Onsager's bound for 180 line charges in an anisotropic harmonic trap

180 classical line charges (or point vortices) move in a plane, each of charge q = 1. A pair at distance r has the energy −qq′ ln r, and the trap gives each particle (x² + 9y²)/2. Enclose the lowest energy E₀.

Bounds are rounded outwards (lower ones down, upper ones up). Gaps come from the printed bounds.

Onsager's idea is to smear each charge over a disc of radius a. By Newton's theorem that can only lower the repulsions, and it adds the self-energy q²(1/8 − ½ ln a). The result is a charged fluid, whose energy is convex in its density, so it can't lie below the fluid's equilibrium.

The fluid. A uniform ellipse with charge Q = 180 and semi-axes X, Y has the inner field 2Q(x/X, y/Y)/(X + Y). To cancel the trap it needs X(X + Y) = 360 and Y(X + Y) = 40. So (X + Y)² = 400, X = 18 and Y = 2. Its energy is Q²[3/8 − ½ ln((X + Y)/2)] = 32400[3/8 − ¼ ln(100)] = −25151.879.

Smearing also raises a particle's trap energy by (5/4)qa². The two costs are least at a² = (1/5)q, when the disc has the fluid's density, and then total q²(3/8 − ½ ln a). So a = 0.4472, and with the unrounded a each particle costs 0.77736. Subtracting 139.925 gives E₀ ≥ −25291.804.

The best of 183 numerical descents gives −25291.804 ≤ E₀ ≤ −25291.158. Smearing adds 9.000 to each of its second moments Σqx², which the table compares with the fluid's.
axis | fluid's edge | farthest particle | fluid's moment | crystal's | smeared crystal's
x | 18.00 | 17.52 | 14580 | 14573 | 14582
y | 2.00 | 1.60 | 180.0 | 170.8 | 179.8

Overlapping discs account for 14.6% of the gap (uncertified, from unrounded values): 408 pairs within 0.89, the closest at 0.74. The rest is the smeared crystal's energy above the fluid's. Relative to Σq² = 180, the gap is 0.36%. Other shapes, each at its best size, do no better:
smearing | lower bound | gap
hollow rings | −25300.50 | 5.2%
Gaussian clouds | −25295.28 | 2.3%